He₄⁶⁺ as a chain of two pairs: a lower bound from the local energy of a Jastrow function, built term by term from a shortlist

Two electrons move around these fixed nuclei, with positions (x, y, z) in bohr:
  1: charge 2 at (0, 0, −2.45)
  2: charge 2 at (0, 0, −1.05)
  3: charge 2 at (0, 0, 1.05)
  4: charge 2 at (0, 0, 2.45)
E is the ground-state energy. In atomic units, without the constant repulsion between the nuclei, H = −∇²/2 + V, where ∇ acts on the coordinates of both electrons, u is the distance between them, and V is 1/u plus the sum over electrons and nuclei of −(charge)/(distance). Write Δ for ∇².
A variational calculation with many Gaussians gives −9.785, a little above E (computed). The task is to prove a lower bound without a basis set.

Terms that are alike share a coefficient, and are written as sums:
  Σ is over all the nuclei
  Σ_A is over nuclei 1 and 4
  Σ_B is over nuclei 2 and 3
  Σ_K is over the pairs (1, 2) and (4, 3), 1.4 apart
  Σ_L is over the pair (2, 3), 2.1 apart
Inside a sum, a is an electron's distance from the first nucleus and b from the second. So |∇a| = 1 and Δa = 2/a, and c = ∇a·∇b is the cosine of the angle between the directions to the two nuclei. Also r² = x² + y² + z². A term for one electron stands for its sum over both.
Terms for both electrons depend on u and, inside a sum, on the electrons' distances a₁ and a₂ from the nucleus, on Hylleraas's coordinates s = a₁ + a₂ and t = a₁ − a₂, and on the scalar product h of their positions measured from it. In those terms p = a₁a₂, and c is instead h/p, the cosine of the angle between the electrons. Then
  |∇s|² = 2, |∇t|² = 2, |∇u|² = 2, |∇h|² = (s² + t²)/2, ∇s·∇t = 0, ∇s·∇u = s(1 − c)/u, ∇s·∇h = sc, ∇t·∇u = t(1 + c)/u, ∇t·∇h = −tc, ∇u·∇h = −u, Δs = 2s/p, Δt = −2t/p, Δu = 4/u, Δh = 0.
They may also use v = z/√(0.5 + r²), with a subscript for the electron.

The local energy of φ = exp(−S) is
  W = Hφ/φ = V + ΔS/2 − |∇S|²/2.
For any state ψ, integration by parts gives ⟨ψ|H − W|ψ⟩ = ∫|∇ψ − ψ∇φ/φ|²/2 ≥ 0, so E ≥ inf W (Barta's inequality). Here S must be finite inside the region. It may have cusps, but no kink across a surface, which would add a delta function to W. W is concave in the coefficients of S, so optimizing them is a convex problem with one constraint for each configuration, and only a few constraints are active. Adding a multiple of f to S changes W at the rate Δf/2 − ∇S·∇f. It can raise the best bound by at most its coefficient times the sum of these rates, weighted by the active constraints' Lagrange multipliers. Limits are for ε → 0⁺. Where W diverges, the constraint is that its leading coefficient is not negative, and the rates are those of that coefficient. The rates use the printed coefficients. Multipliers and optimized values are only computed. The multipliers add up to 1, apart from those where W diverges, and negligible ones are left out. “Proved” means that W ≥ the bound was verified for all configurations by interval arithmetic on boxes, with 1/r as a coordinate far away, and with each pole bounded through its coefficient. In six dimensions that is costly, so only the last S is proved. To keep it affordable, the optimization holds the coefficient of each pole at a nucleus above 0.024, and that of 1/u above 0.15. The proved bound is rounded down, and the gaps and the final percentage come from the printed energies.

Start with S = α Σ_A(a) + β Σ_B(a), a product of orbitals on all the nuclei. W's poles at the nuclei must not be negative, so α ≥ 2 and β ≥ 2. But far away all the ∇a are parallel, so |∇S|² tends to at least 128, and the best bound is only −64. S needs each cusp only near its own nucleus.

The first new term comes from a scan of logarithms and reciprocals of sums over the nuclei, with constants sized from the charges and the variational calculation. Every candidate in turn is added, with all the coefficients roughly optimized, and one is picked by how much of the gap to the computed E it closes, with a penalty for its length. The other candidates shown are sampled afterwards, favouring those that gain, but leaving out any that beat it or nearly tie. The numbers shown come from optimizing every table again, more thoroughly, after the whole search.

Round 1. About 40 candidates are tried for a term γf, including these:
  f = ln(Σ(exp(−2.5a))), for which, with m for the sum, ∇m = Σ((−2.5 exp(−2.5a))∇a), Δm = Σ((6.25 − 5/a) exp(−2.5a)) and Δf = Δm/m − |∇m|²/m².
  f = ln(0.5 Σ_A(exp(−4a)) + Σ_B(exp(−4a))).
  f = ln(0.7 Σ_A(exp(−4a)) + Σ_B(exp(−4a))).
  f = ln(2 Σ_A(exp(−1.5a)) + Σ_B(exp(−1.5a))).
  f = ln(0.5 Σ_A(exp(−1.5a)) + Σ_B(exp(−1.5a))).
With all the coefficients optimized again:
  f | best γ | bound
  ln(Σ(exp(−2.5a))) | −0.84 | −11.27
  ln(0.5 Σ_A(exp(−4a)) + Σ_B(exp(−4a))) | −0.47 | −13.26
  ln(0.7 Σ_A(exp(−4a)) + Σ_B(exp(−4a))) | −0.47 | −13.28
  ln(2 Σ_A(exp(−1.5a)) + Σ_B(exp(−1.5a))) | −1.6 | −10.84
  ln(0.5 Σ_A(exp(−1.5a)) + Σ_B(exp(−1.5a))) | −1.6 | −10.14
Keep ln(0.5 Σ_A(exp(−1.5a)) + Σ_B(exp(−1.5a))), so that S = α Σ_A(a) + β Σ_B(a) + γ ln(0.5 Σ_A(exp(−1.5a)) + Σ_B(exp(−1.5a))).
The optimum has γ ≈ −1.57, β ≈ −0.105 and α ≈ 0.27, and before rounding gives inf W ≈ −10.14 (computed), which leaves a gap of 0.36 to the computed E.
At the optimum, the active constraints are:
  (1) electron 1 at (−0.51, 0, 2.2), 0.57 from nucleus 4; electron 2 at (0.51, 0, −2.2), 0.57 from nucleus 1; u ≈ 4.5: multiplier 0.92
  (2) electron 1 at (−0.1, 0, 0.8), 0.27 from nucleus 3; electron 2 at (0.5, 0, −2.3), 0.52 from nucleus 1; u ≈ 3.2: multiplier 0.08
  (3) electron 1 at (ε, 0, 1.05), on nucleus 3; electron 2 at (8, 0, 7), 9.2 from nucleus 4; u ≈ 10: εW → β − 1.36γ − 2 (to three digits), multiplier 0.58

Later terms often gain nothing until others are there, so a larger search, which is not shown, first makes a shortlist. From about 250 simple terms, sized in the same way, it adds many to S, picking each to reduce the mean square of W's shortfall below a goal near the computed E. It then drops the least useful of them until nine are left, and repeats the adding and dropping twice more.
The later rounds go back to the S of round 1, and only decide in what order to add these terms, and when to stop. Each optimizes roughly with every unused one, then fully with the three that look best, and keeps the best of those. Their pairs are tried too, and the best pair is kept instead if it does clearly better and none of the three gains much alone. Only then are the pairs shown, without near-ties. A few other terms are drawn at random for comparison. They are never kept, and are left out if they nearly tie with the best of the three, or beat it.

Round 2. The shortlist has nine candidates for a term δf, and these look best:
  f = ln(2 Σ_A(exp(−2a)) + Σ_B(exp(−2a))).
  f = Σ_A(√(0.3 + a²)), Δf = Σ_A(3/√(0.3 + a²) − a²/((0.3 + a²)√(0.3 + a²))).
  f = v₁v₂.
Others, for comparison:
  f = z²/√(0.1 + r²), Δf = −7z²/((0.1 + r²)√(0.1 + r²)) + 3r²z²/((0.1 + r²)²√(0.1 + r²)) + 2/√(0.1 + r²).
  f = Σ_B(√(0.1 + a²)), Δf = Σ_B(3/√(0.1 + a²) − a²/((0.1 + a²)√(0.1 + a²))).
  f = Σ_B(ln(0.5 + s)), Δf = Σ_B(2s/(p(0.5 + s)) − 2/(0.5 + s)²).
With all the coefficients optimized again:
  f | rates at (1), (2), (3) | weighted sum | best δ | bound
  ln(2 Σ_A(exp(−2a)) + Σ_B(exp(−2a))) | 0.046, −2.5, −1.8 | −1.2 | −0.060 | −10.11
  Σ_A(√(0.3 + a²)) | 0.45, 0.98, 0 | 0.49 | 0.15 | −10.10
  v₁v₂ | 0.093, 0.29, 0 | 0.11 | 0.29 | −10.12
  z²/√(0.1 + r²) | −0.60, 0.58, 0 | −0.51 | −0.047 | −10.13
  Σ_B(√(0.1 + a²)) | −0.84, 3.4, 0 | −0.50 | −0.017 | −10.14
  Σ_B(ln(0.5 + s)) | −0.26, 0.73, 0.096 | −0.13 | no gain (meaning under about 1% of what is left to gain)
Keep Σ_A(√(0.3 + a²)), so that S = α Σ_A(a) + β Σ_B(a) + γ ln(0.5 Σ_A(exp(−1.5a)) + Σ_B(exp(−1.5a))) + δ Σ_A(√(0.3 + a²)).
The optimum has δ ≈ 0.146, γ ≈ −1.57, β ≈ −0.109 and α ≈ 0.145, and before rounding gives inf W ≈ −10.1 (computed), which leaves a gap of 0.32.
At the optimum, the active constraints are:
  (1) electron 1 at (0.46, 0.01, −1.02), 0.46 from nucleus 2; electron 2 at (−0.59, 0, 2.16), 0.66 from nucleus 4; u ≈ 3.3: multiplier 1
  (2) electron 1 at (ε, 0, 1.05), on nucleus 3; electron 2 at (0.6, 0, −2.2), 0.65 from nucleus 1; u ≈ 3.3: εW → β − 1.36γ − 2 (to three digits), multiplier 0.42
  (3) electron 1 at (ε, 0, 2.45), on nucleus 4; electron 2 at (0.6, 0, −2.2), 0.65 from nucleus 1; u ≈ 4.7: εW → α − 1.19γ − 2 (to three digits), multiplier 0.28

Round 3. The shortlist has eight candidates for a term ηf, and these look best:
  f = Σ_K(1/(0.1 + ab)), Δf = Σ_K(−2a/(b(0.1 + ab)²) − 2b/(a(0.1 + ab)²) − 2c/(0.1 + ab)² + 2a²/(0.1 + ab)³ + 2b²/(0.1 + ab)³ + 4abc/(0.1 + ab)³).
  f = Σ_B(1/((2 + a₁²)(2 + a₂²))).
  f = ln(2 + u), Δf = 4/(u(2 + u)) − 2/(2 + u)².
Others, for comparison:
  f = Σ(t²/(1 + u)), Δf = Σ(4/(1 + u) − 4t²/(p(1 + u)) − 4t²(2 + c)/(u(1 + u)²) + 4t²/(1 + u)³).
  f = Σ_B(ln(0.5 + a)), Δf = Σ_B(2/(a(0.5 + a)) − 1/(0.5 + a)²).
  f = Σ_K(ln(0.3 + ab)), Δf = Σ_K(2a/(b(0.3 + ab)) + 2b/(a(0.3 + ab)) + 2c/(0.3 + ab) − a²/(0.3 + ab)² − b²/(0.3 + ab)² − 2abc/(0.3 + ab)²).
  f = Σ(h²/(1 + s)⁴), Δf = Σ((s² + t²)/(1 + s)⁴ − 8h²s/(p(1 + s)⁵) − 16hsc/(1 + s)⁵ + 40h²/(1 + s)⁶).
With all the coefficients optimized again:
  f | rates at (1), (2), (3) | weighted sum | best η | bound
  Σ_K(1/(0.1 + ab)) | 8.2, −140, −140 | −90 | −0.00030 | −10.085
  Σ_B(1/((2 + a₁²)(2 + a₂²))) | 0.028, 0, 0 | 0.028 | 0.70 | −10.082
  ln(2 + u) | −0.18, 0, 0 | −0.18 | −0.065 | −10.088
  Σ(t²/(1 + u)) | 2.0, −1.5, −1.6 | 0.92 | 0.0059 | −10.095
  Σ_B(ln(0.5 + a)) | −0.94, 2.0, 0 | −0.1 | no gain
  Σ_K(ln(0.3 + ab)) | −2.3, 4.7, 4.7 | 0.99 | no gain
  Σ(h²/(1 + s)⁴) | 0.011, 0, 0 | 0.011 | no gain
Keep Σ_B(1/((2 + a₁²)(2 + a₂²))), so that S = α Σ_A(a) + β Σ_B(a) + γ ln(0.5 Σ_A(exp(−1.5a)) + Σ_B(exp(−1.5a))) + δ Σ_A(√(0.3 + a²)) + η Σ_B(1/((2 + a₁²)(2 + a₂²))).
The optimum has η ≈ 0.705, δ ≈ 0.131, γ ≈ −1.56, β ≈ −0.0849 and α ≈ 0.163, and before rounding gives inf W ≈ −10.082 (computed), which leaves a gap of 0.30.
At the optimum, the active constraints are:
  (1) electron 1 at (0.5, 0, −1.1), 0.50 from nucleus 2; electron 2 at (−0.6, 0, 2.2), 0.65 from nucleus 4; u ≈ 3.5: multiplier 0.91
  (2) electron 1 at (0, 0, −0.85), 0.20 from nucleus 2; electron 2 at (0, 0, 0.85), 0.20 from nucleus 3; u ≈ 1.7: multiplier 0.09
  (3) electron 1 at (ε, 0, 2.45), on nucleus 4; electron 2 at (0.3, 0, −0.7), 0.46 from nucleus 2; u ≈ 3.2: εW → α − 1.19γ − 2 (to three digits), multiplier 0.31

Round 4. The shortlist has seven candidates for a term ζf, and these look best:
  f = ln(2 Σ_A(exp(−2a)) + Σ_B(exp(−2a))).
  f = v₁v₂.
  f = Σ_B(t²u/(1 + s)³), Δf = Σ_B(4t²(2 + c)/(u(1 + s)³) + 4u/(1 + s)³ − 4t²u/(p(1 + s)³) + 6st²(c − 1)/(u(1 + s)⁴) − 6st²u/(p(1 + s)⁴) + 24t²u/(1 + s)⁵).
Others, for comparison:
  f = Σ_A(ln(0.5 + s)), Δf = Σ_A(2s/(p(0.5 + s)) − 2/(0.5 + s)²).
  f = Σ_A(h²/(0.5 + s)⁴), Δf = Σ_A((s² + t²)/(0.5 + s)⁴ − 8h²s/(p(0.5 + s)⁵) − 16hsc/(0.5 + s)⁵ + 40h²/(0.5 + s)⁶).
The rates are left out, because not all their weighted sums are reliable.
With all the coefficients optimized again:
  f | best ζ | bound
  ln(2 Σ_A(exp(−2a)) + Σ_B(exp(−2a))) | −0.032 | −10.071
  v₁v₂ | 0.27 | −10.059
  Σ_B(t²u/(1 + s)³) | 0.091 | −10.074
  Σ_A(ln(0.5 + s)) | no gain
  Σ_A(h²/(0.5 + s)⁴) | 0.34 | −10.071
Some pairs, as ζf + κg:
  f | g | best ζ, κ | bound
  v₁v₂ | Σ_B(t²u/(1 + s)³) | 0.28, 0.075 | −10.052
  v₁v₂ | ln(2 Σ_A(exp(−2a)) + Σ_B(exp(−2a))) | 0.36, −0.10 | −10.006
  ln(2 Σ_A(exp(−2a)) + Σ_B(exp(−2a))) | Σ_B(t²u/(1 + s)³) | −0.034, 0.15 | −10.061
Keep v₁v₂ and ln(2 Σ_A(exp(−2a)) + Σ_B(exp(−2a))), so that S = α Σ_A(a) + β Σ_B(a) + γ ln(0.5 Σ_A(exp(−1.5a)) + Σ_B(exp(−1.5a))) + δ Σ_A(√(0.3 + a²)) + η Σ_B(1/((2 + a₁²)(2 + a₂²))) + ζv₁v₂ + κ ln(2 Σ_A(exp(−2a)) + Σ_B(exp(−2a))).
The optimum has κ ≈ −0.104, ζ ≈ 0.359, η ≈ 1.31, δ ≈ 0.0401, γ ≈ −1.37, β ≈ −0.0152 and α ≈ 0.186, and before rounding gives inf W ≈ −10.006 (computed), which leaves a gap of 0.22.
At the optimum, the active constraints are:
  (1) electron 1 at (0.59, 0, −1), 0.59 from nucleus 2; electron 2 at (−0.55, 0, 1.35), 0.63 from nucleus 3; u ≈ 2.6: multiplier 0.42
  (2) electron 1 at (−0.4, 0, 2.4), 0.40 from nucleus 4; electron 2 at (0.7, 0, −1), 0.70 from nucleus 2; u ≈ 3.6: multiplier 0.37
  (3) electron 1 at (0, 0, −0.87), 0.18 from nucleus 2; electron 2 at (0, 0, 0.87), 0.18 from nucleus 3; u ≈ 1.7: multiplier 0.09
  (4) electron 1 at (0.6, 0, −1.2), 0.62 from nucleus 2; electron 2 at (−0.6, 0, 1.2), 0.62 from nucleus 3; u ≈ 2.7: multiplier 0.08
  (5) electron 1 at (0, 0, 1.2), 0.15 from nucleus 3; electron 2 at (0, 0, 2.9), 0.45 from nucleus 4; u ≈ 1.7: multiplier 0.04
  (6) electron 1 at (ε, 0, 2.45), on nucleus 4; electron 2 at (0.9, 0, −1.5), 1.0 from nucleus 2; u ≈ 4.1: εW → α − 1.19γ − 1.94κ − 2 (to three digits), multiplier 0.2

Round 5. The shortlist has five candidates for a term νf, and these look best:
  f = Σ_A(t²/(1 + u)²), Δf = Σ_A(4/(1 + u)² − 4t²/(p(1 + u)²) − 8t²(2 + c)/(u(1 + u)³) + 12t²/(1 + u)⁴).
  f = Σ_B(t²u/(1 + s)³).
  f = ln(2 + u).
Others, for comparison:
  f = Σ_L(ln(0.1 + ab)), Δf = Σ_L(2a/(b(0.1 + ab)) + 2b/(a(0.1 + ab)) + 2c/(0.1 + ab) − a²/(0.1 + ab)² − b²/(0.1 + ab)² − 2abc/(0.1 + ab)²).
  f = Σ(h²/(0.5 + s)⁴), Δf = Σ((s² + t²)/(0.5 + s)⁴ − 8h²s/(p(0.5 + s)⁵) − 16hsc/(0.5 + s)⁵ + 40h²/(0.5 + s)⁶).
  f = 1/Σ(1/(1 + a)), for which, with m for the sum, ∇m = Σ((−1/(1 + a)²)∇a), Δm = Σ(2/(1 + a)³ − 2/(a(1 + a)²)) and Δf = 2|∇m|²/m³ − Δm/m².
  f = Σ_B(t²/(0.5 + s + u)²), Δf = Σ_B(4/(0.5 + s + u)² − 4t²/(p(0.5 + s + u)²) − 8t²(2 + c)/(u(0.5 + s + u)³) − 4st²/(p(0.5 + s + u)³) + 12st²(1 − c)/(u(0.5 + s + u)⁴) + 24t²/(0.5 + s + u)⁴).
With all the coefficients optimized again:
  f | rates at (1), (2), (3), (4), (5), (6) | weighted sum | best ν | bound
  Σ_A(t²/(1 + u)²) | 0.48, 0.44, 0.28, 0.51, 0.38, −0.32 | 0.38 | 0.031 | −9.999
  Σ_B(t²u/(1 + s)³) | 0.36, 0.36, −0.16, 0.33, −1.3, 0 | 0.24 | 0.058 | −9.998
  ln(2 + u) | −0.28, −0.20, 1.4, −0.34, 0.047, 0 | −0.091 | −0.059 | −10.002
  Σ_L(ln(0.1 + ab)) | −3.6, −2.6, 12, −3.8, 9.7, 0 | −1.3 | no gain
  Σ(h²/(0.5 + s)⁴) | 0.054, 0.0011, −0.23, 0.069, −0.25, 0 | −0.0021 | no gain
  1/Σ(1/(1 + a)) | −0.286, −0.233, 1.36, −0.323, 0.687, 0.306 | −0.021 | −0.25 | −10.003
  Σ_B(t²/(0.5 + s + u)²) | 0.299, 0.180, −1.91, 0.308, −1.53, 0 | −0.016 | no gain
Some pairs, as νf + τg:
  f | g | best ν, τ | bound
  Σ_B(t²u/(1 + s)³) | Σ_A(t²/(1 + u)²) | 0.024, 0.027 | −9.996
  Σ_A(t²/(1 + u)²) | ln(2 + u) | 0.035, −0.013 | −9.999
  Σ_B(t²u/(1 + s)³) | ln(2 + u) | 0.13, −0.17 | −9.982
Keep Σ_B(t²u/(1 + s)³) and ln(2 + u), so that S = α Σ_A(a) + β Σ_B(a) + γ ln(0.5 Σ_A(exp(−1.5a)) + Σ_B(exp(−1.5a))) + δ Σ_A(√(0.3 + a²)) + η Σ_B(1/((2 + a₁²)(2 + a₂²))) + ζv₁v₂ + κ ln(2 Σ_A(exp(−2a)) + Σ_B(exp(−2a))) + ν Σ_B(t²u/(1 + s)³) + τ ln(2 + u).
The optimum has τ ≈ −0.171, ν ≈ 0.13, κ ≈ −0.116, ζ ≈ 0.315, η ≈ 1.89, δ ≈ 0.0661, γ ≈ −1.39, β ≈ 0.012 and α ≈ 0.137, and before rounding gives inf W ≈ −9.982 (computed), which leaves a gap of 0.20.
At the optimum, the active constraints are:
  (1) electron 1 at (0.53, 0, 2.38), 0.53 from nucleus 4; electron 2 at (0.75, 0, −1.23), 0.77 from nucleus 2; u ≈ 3.6: multiplier 0.5
  (2) electron 1 at (−0.37, 0, 1.47), 0.56 from nucleus 3; electron 2 at (0.5, 0, −0.69), 0.62 from nucleus 2; u ≈ 2.3: multiplier 0.47
  (3) electron 1 at (0, 0, 0.77), 0.28 from nucleus 3; electron 2 at (0, 0, −0.77), 0.28 from nucleus 2; u ≈ 1.5: multiplier 0.03
  (4) electron 1 at (ε, 0, 1.05), on nucleus 3; electron 2 at (1.1, 0, −1.2), 1.1 from nucleus 2; u ≈ 2.5: εW → β − 1.36γ − 1.76κ − 0.604ν − 2 (to three digits), multiplier 0.71
  (5) electron 1 at (ε, 0, 2.45), on nucleus 4; electron 2 at (0.8, 0, −1.4), 0.87 from nucleus 2; u ≈ 3.9: εW → α − 1.19γ − 1.94κ − 2 (to three digits), multiplier 0.22

Round 6. The shortlist has three candidates for a term ξf:
  f = Σ_K(1/(0.1 + ab)).
  f = ln(Σ(1/(0.5 + a²))), for which, with m for the sum, ∇m = Σ((−2a/(0.5 + a²)²)∇a), Δm = Σ(8a²/(0.5 + a²)³ − 6/(0.5 + a²)²) and Δf = Δm/m − |∇m|²/m².
  f = Σ_A(t²/(1 + u)²).
Others, for comparison:
  f = Σ(u/(0.5 + s)²), Δf = Σ(4/(u(0.5 + s)²) − 4s(1 − c)/(u(0.5 + s)³) − 4su/(p(0.5 + s)³) + 12u/(0.5 + s)⁴).
  f = Σ_B(u/(0.5 + s)²), Δf = Σ_B(4/(u(0.5 + s)²) − 4s(1 − c)/(u(0.5 + s)³) − 4su/(p(0.5 + s)³) + 12u/(0.5 + s)⁴).
With all the coefficients optimized again:
  f | rates at (1), (2), (3), (4), (5) | weighted sum | best ξ | bound
  Σ_K(1/(0.1 + ab)) | 7.1, 5.0, 22, −140, −140 | −120 | −0.0013 | −9.951
  ln(Σ(1/(0.5 + a²))) | 1.5, 0.40, −3.7, 0, 0 | 0.83 | 0.050 | −9.953
  Σ_A(t²/(1 + u)²) | −0.0123, 0.106, 0.338, 0, −0.323 | −0.017 | no gain
  Σ(u/(0.5 + s)²) | 0.27, −0.14, 0.93, −0.18, −0.090 | −0.051 | no gain
  Σ_B(u/(0.5 + s)²) | 0.20, −0.096, 0.57, −0.18, 0 | −0.056 | no gain
Keep Σ_K(1/(0.1 + ab)), so that S = α Σ_A(a) + β Σ_B(a) + γ ln(0.5 Σ_A(exp(−1.5a)) + Σ_B(exp(−1.5a))) + δ Σ_A(√(0.3 + a²)) + η Σ_B(1/((2 + a₁²)(2 + a₂²))) + ζv₁v₂ + κ ln(2 Σ_A(exp(−2a)) + Σ_B(exp(−2a))) + ν Σ_B(t²u/(1 + s)³) + τ ln(2 + u) + ξ Σ_K(1/(0.1 + ab)).
The optimum has ξ ≈ −0.00128, τ ≈ −0.233, ν ≈ 0.287, κ ≈ −0.0998, ζ ≈ 0.27, η ≈ 2, δ ≈ 0.166, γ ≈ −1.46, β ≈ −0.00867 and α ≈ 0.0448, and before rounding gives inf W ≈ −9.951 (computed), which leaves a gap of 0.17.
At the optimum, the active constraints with the largest multipliers are:
  (1) electron 1 at (0.58, 0, −1.47), 0.72 from nucleus 2; electron 2 at (−0.58, 0, 1.47), 0.72 from nucleus 3; u ≈ 3.2: multiplier 0.294
  (2) electron 1 at (0.65, 0, −1.51), 0.80 from nucleus 2; electron 2 at (0.65, 0, 1.51), 0.80 from nucleus 3; u ≈ 3.0: multiplier 0.21
  (3) electron 1 at (0.06, 0, 2.13), 0.33 from nucleus 4; electron 2 at (0.58, 0, −0.66), 0.70 from nucleus 2; u ≈ 2.8: multiplier 0.16
  (4) electron 1 at (0.65, 0, 2.2), 0.70 from nucleus 4; electron 2 at (0.75, 0, −1.36), 0.81 from nucleus 2; u ≈ 3.6: multiplier 0.13

Round 7. The shortlist has two candidates for a term θf:
  f = Σ_A(t²/(1 + u)²).
  f = ln(Σ(1/(0.5 + a²))).
Others, for comparison:
  f = Σ_A(t²u/(3 + s)²), Δf = Σ_A(4t²(2 + c)/(u(3 + s)²) + 4u/(3 + s)² − 4t²u/(p(3 + s)²) + 4st²(c − 1)/(u(3 + s)³) − 4st²u/(p(3 + s)³) + 12t²u/(3 + s)⁴).
  f = Σ_A(t²u/(1 + s)²), Δf = Σ_A(4t²(2 + c)/(u(1 + s)²) + 4u/(1 + s)² − 4t²u/(p(1 + s)²) + 4st²(c − 1)/(u(1 + s)³) − 4st²u/(p(1 + s)³) + 12t²u/(1 + s)⁴).
  f = Σ_B(t²/(0.5 + s + u)), Δf = Σ_B(4/(0.5 + s + u) − 4t²/(p(0.5 + s + u)) − 4t²(2 + c)/(u(0.5 + s + u)²) − 2st²/(p(0.5 + s + u)²) + 4st²(1 − c)/(u(0.5 + s + u)³) + 8t²/(0.5 + s + u)³).
With all the coefficients optimized again:
  f | best θ | bound
  Σ_A(t²/(1 + u)²) | −0.030 | −9.948
  ln(Σ(1/(0.5 + a²))) | 0.035 | −9.944
  Σ_A(t²u/(3 + s)²) | 0.023 | −9.949
  Σ_A(t²u/(1 + s)²) | 0.023 | −9.948
  Σ_B(t²/(0.5 + s + u)) | no gain
One pair, as θf + ωg:
  f | g | best θ, ω | bound
  ln(Σ(1/(0.5 + a²))) | Σ_A(t²/(1 + u)²) | 0.051, −0.065 | −9.929
Keep ln(Σ(1/(0.5 + a²))) and Σ_A(t²/(1 + u)²), so that S = α Σ_A(a) + β Σ_B(a) + γ ln(0.5 Σ_A(exp(−1.5a)) + Σ_B(exp(−1.5a))) + δ Σ_A(√(0.3 + a²)) + η Σ_B(1/((2 + a₁²)(2 + a₂²))) + ζv₁v₂ + κ ln(2 Σ_A(exp(−2a)) + Σ_B(exp(−2a))) + ν Σ_B(t²u/(1 + s)³) + τ ln(2 + u) + ξ Σ_K(1/(0.1 + ab)) + θ ln(Σ(1/(0.5 + a²))) + ω Σ_A(t²/(1 + u)²).
The optimum has ω ≈ −0.0654, θ ≈ 0.0515, ξ ≈ −0.00033, τ ≈ −0.413, ν ≈ 0.352, κ ≈ −0.11, ζ ≈ 0.214, η ≈ 1.34, δ ≈ 0.214, γ ≈ −1.48, β ≈ −0.00314 and α ≈ −0.00866, and before rounding gives inf W ≈ −9.929 (computed), which leaves a gap of 0.14.

With the coefficients rounded one at a time, optimizing the rest again, and with room left for the interval arithmetic,
  S = −0.008 Σ_A(a) − 0.002 Σ_B(a) − 1.504 ln(0.5 Σ_A(exp(−1.5a)) + Σ_B(exp(−1.5a))) + 0.21 Σ_A(√(0.3 + a²)) + 1.5 Σ_B(1/((2 + a₁²)(2 + a₂²))) + 0.21v₁v₂ − 0.1 ln(2 Σ_A(exp(−2a)) + Σ_B(exp(−2a))) + 0.37 Σ_B(t²u/(1 + s)³) − 0.4 ln(2 + u) − 0.0003 Σ_K(1/(0.1 + ab)) + 0.05 ln(Σ(1/(0.5 + a²))) − 0.07 Σ_A(t²/(1 + u)²)
is proved to give E ≥ −9.95. Without the electrons' repulsion the energy would be −10.281 (computed), so the bound recovers about 67% of what the repulsion adds.